Sums of squares for the gap of a 5-state chain with a matrix-product ground state

On an infinite chain with the states |0⟩, |1⟩, |2⟩, |3⟩, |4⟩, Ω has amplitudes ⋯A(s₁)A(s₂)⋯, where
A(0) = [[0,1,−1], [−1,0,0], [−1,0,0]]
A(1) = [[1,0,0], [0,−1,1], [0,1,−1]]
A(2) = [[0,1,−1], [1,0,0], [−1,0,0]]
A(3) = [[1,0,0], [0,1,−1], [0,1,−1]]
A(4) = [[0,1,1], [1,0,0], [1,0,0]]
In H = Σhᵢ, each h projects 2 adjacent sites on the kernel of their density matrix in Ω. Bound the bulk gap Δ.

All bounds are rounded outwards (lower ones down, upper ones up). The percentage width comes from the printed bounds, as does the factor after “at least”, which is rounded down.

The entries of A(s₁)A(s₂) give the 2-site states that occur in Ω:
(1,1): 2|02⟩ + |11⟩ + |13⟩ + 2|22⟩ + |31⟩ + |33⟩ − 2|40⟩ + 2|44⟩
(1,2): −2|01⟩ + |10⟩ + |12⟩ + |14⟩ − 2|21⟩ + |30⟩ + |32⟩ + |34⟩ + 2|43⟩
(1,3): 2|01⟩ − |10⟩ − |12⟩ + |14⟩ + 2|21⟩ − |30⟩ − |32⟩ + |34⟩ − 2|43⟩
(2,1): −|01⟩ − |03⟩ − 2|12⟩ + |21⟩ + |23⟩ + 2|32⟩ + |41⟩ + |43⟩
(2,2): −|00⟩ − |02⟩ − |04⟩ + 2|11⟩ + |20⟩ + |22⟩ + |24⟩ − 2|31⟩ + |40⟩ + |42⟩ + |44⟩
(2,3): |00⟩ + |02⟩ − |04⟩ − 2|11⟩ − |20⟩ − |22⟩ + |24⟩ + 2|31⟩ − |40⟩ − |42⟩ + |44⟩
(3,1): −|01⟩ − |03⟩ + 2|12⟩ − |21⟩ − |23⟩ + 2|32⟩ + |41⟩ + |43⟩
(3,2): −|00⟩ − |02⟩ − |04⟩ − 2|11⟩ − |20⟩ − |22⟩ − |24⟩ − 2|31⟩ + |40⟩ + |42⟩ + |44⟩
(3,3): |00⟩ + |02⟩ − |04⟩ + 2|11⟩ + |20⟩ + |22⟩ − |24⟩ + 2|31⟩ − |40⟩ − |42⟩ + |44⟩
They span 9 of 25 dimensions. Products of length 2 span all 3×3 matrices and 3 sites have exactly 9 zero-energy states. So on any longer stretch those differ only by their end indices, and Ω is the infinite chain's only one. The range of h, split into the parts P that it does not mix, is the orthogonal complement, spanned by these orthogonal vectors (squared norms in brackets):
P₁: φ₁ = |00⟩ + |42⟩ (2); φ₂ = |02⟩ + |40⟩ (2); φ₃ = |13⟩ − |33⟩ (2); φ₄ = |04⟩ + |20⟩ − |22⟩ + |44⟩ (4); φ₅ = |00⟩ − |11⟩ + |20⟩ + |22⟩ − |31⟩ − |42⟩ (6); φ₆ = |00⟩ + |11⟩ + |13⟩ − |20⟩ − |22⟩ − |31⟩ + |33⟩ − |42⟩ (8); φ₇ = |00⟩ + 2|04⟩ + |11⟩ − 3|13⟩ − 3|20⟩ + |22⟩ − |31⟩ − 3|33⟩ − |42⟩ + 2|44⟩ (40); φ₈ = |00⟩ − 6|02⟩ + 3|04⟩ − |11⟩ + 3|13⟩ − 2|20⟩ + 4|22⟩ + 5|31⟩ + 3|33⟩ + 6|40⟩ − |42⟩ + 3|44⟩ (156)
P₂: φ₉ = |01⟩ + |43⟩ (2); φ₁₀ = |03⟩ + |41⟩ (2); φ₁₁ = |10⟩ − |30⟩ (2); φ₁₂ = |10⟩ + |21⟩ − |23⟩ + |30⟩ (4); φ₁₃ = |03⟩ + |12⟩ + |21⟩ + |23⟩ + |32⟩ − |41⟩ (6); φ₁₄ = 2|03⟩ − |10⟩ − 2|12⟩ − |21⟩ − 3|23⟩ − |30⟩ + 2|32⟩ − 2|41⟩ (28); φ₁₅ = 21|01⟩ − 2|03⟩ + 15|10⟩ − 5|12⟩ − 20|21⟩ + 10|23⟩ + 15|30⟩ + 19|32⟩ + 2|41⟩ − 21|43⟩ (2226)
P₃: φ₁₆ = |14⟩ − |34⟩ (2)

The transfer map E(X) = ΣA(s)XA(s)ᵀ is [[2,3,−1,−1,3], [3,2,−2,−2,2], [1,0,0,0,0], [1,0,0,0,0], [3,2,−2,−2,2]] on X₁₁,X₂₂,X₂₃,X₃₂,X₃₃ and [[0,0,1,1], [2,−2,−1,3], [1,1,0,0], [−1,3,2,−2]] on X₁₂,X₁₃,X₂₁,X₃₁. From (x + 4)(x + 2)²x³(x − 2)(x² − 8x + 8) = 0 its top eigenvalue is λ = 4 + 2√2, with left eigenvector L = [[1,0,0], [0,1.061,−0.7678], [0,−0.7678,1.061]] and right R = [[1,0,0], [0,0.8536,0.1464], [0,0.1464,0.8536]]. The next in modulus is −4, so the correlation length is 1.87.

Upper bound. Superpose, with phases zˣ = e^(ikx), the states in which site x has B in place of A, where B(0) = 0, B(1) = e₁₃ − 2e₂₁, B(2) = −e₂₂ + 3e₂₃ − e₃₃, B(3) = e₁₃, B(4) = −2e₁₁ in matrix units eᵢⱼ. A term of H feels only the copies with B under it, and each φ contributes (from unrounded λ, L and R, here and below):
φ | N = ⟨φ|BA + zAB⟩ | tr(N†LNR)/‖φ‖²
φ₁ | (−2−z)e₁₂ + (2+2z)e₁₃ | 4.6694 + 4.2426 cos k
φ₂ | (−2−z)e₁₂ + (2+4z)e₁₃ | 9.4978 + 7.0711 cos k
φ₃ | −2e₂₁ | 2.1213
φ₄ | (−2+z)e₁₂ + (−2−4z)e₁₃ + 2e₂₁ | 6.3954 + 3.0000 cos k
φ₅ | −4e₂₁ + (2+4z)e₃₁ | 8.4113 + 6.9232 cos k
φ₆ | (4+2z)e₁₂ + (−4−4z)e₁₃ + (2+4z)e₂₁ − 2e₃₁ | 8.6192 + 7.8995 cos k
φ₇ | −8e₁₂ − 4ze₁₃ + (6+4z)e₂₁ − 2e₃₁ | 3.6527 + 1.8142 cos k
φ₈ | (−6+3z)e₁₂ − 6e₁₃ + (−16−12z)e₂₁ + (2−8z)e₃₁ | 3.0628 + 1.1388 cos k
φ₉ | (−2−2z)e₁₁ | 4.0000 + 4.0000 cos k
φ₁₀ | (−2−2z)e₁₁ | 4.0000 + 4.0000 cos k
φ₁₁ | −2e₂₂ + 2e₂₃ | 3.0000
φ₁₂ | (−2−2z)e₁₁ | 2.0000 + 2.0000 cos k
φ₁₃ | 4e₂₂ − 4e₂₃ + (−2−2z)e₃₂ + (2+4z)e₃₃ | 10.499 + 7.3431 cos k
φ₁₄ | (6+6z)e₁₁ + (−4−4z)e₂₂ + (4+8z)e₂₃ + 4e₃₂ − 4e₃₃ | 7.7582 + 7.0042 cos k
φ₁₅ | (−6−6z)e₁₁ + (−80−24z)e₂₂ + (80+48z)e₂₃ + (10−14z)e₃₂ + (−10+28z)e₃₃ | 5.6938 + 2.3430 cos k
φ₁₆ | −2e₂₂ − 2e₂₃ | 4.2426
The sum 87.624 + 58.780 cos k, over λ²tr(LR) = 120.57, is the energy per site: 0.2392 at k = π. Copies 0,1,2,3 sites apart overlap by 1.28, −0.333, 0.242, −0.185, and the Fourier sum of all overlaps is the squared norm per site, 3.359. So Δ ≤ 0.0713. The single mode Σₓe^(ikx)(Oₓ − ⟨O⟩)Ω with O = |1⟩⟨2| and k = π gives 0.391. Optimizing B on 1, 2, 3 sites (36, 180, 900 parameters, 7 s) gives Δ ≤ 0.0415, 0.0350, 0.0346 at k = π.

Lower bounds. Let εₘ be the least nonzero level of m consecutive terms with open ends. Terms more than 1 apart commute, so their products are ≥ 0, and ‖h‖ ≤ 1. Squaring the block and adding its translates, as Knabe did, then gives Δ ≥ (mεₘ − 1)/(m − 1), which no length below makes positive. More flexibly, a semidefinite program makes Σᵢⱼhᵢhⱼ/(m − |i − j|) − γΣhᵢ/m + Y⊗1 − 1⊗Y ≥ 0 on the block, where Y acts on the excited states of m − 1 terms, within each class of strings that they connect. Over all translates Y cancels and only distant products are missing, so H² ≥ γH and Δ ≥ γ.
m | largest matrix | εₘ ≥ | unknowns in Y | γ | seconds
2 | 63 | 0.1088 | 65 | fails (≈ −0.28) | 0.1
3 | 313 | 0.0870 | 3423 | 0.0173 | 18

What mattered at m = 3. Each version of that inequality is limited by a worst block state (uncertified), whose products at distance 0, 1, … add up to about the best γ, in units of its energy. With Y = 0 it has 16, 52, 32% of its energy on successive terms, whereas Y forces equal shares.
version | % of its energy in the leading parts of h | products by distance | γ
Y = 0 | P₁: 48, P₃: 28, P₂: 24 | 1.000, −1.379, 0.052 | none
no products beyond distance 1 | P₂: 46, P₁: 36, P₃: 18 | 1.000, −1.163 | none
full | P₂: 42, P₁: 38, P₃: 20 | 1.0000, −1.0678, 0.0851 | 0.0173
The best trial state puts 36, 43, 21% of its energy in P₁, P₂, P₃.

So 0.0173 ≤ Δ ≤ 0.0346, a width of 50% of the upper bound. The level ε₃ exceeds Δ by a factor of at least 2.5. A ring of 6 sites has gap 0.0349 (uncertified), but these bounds are for the infinite chain.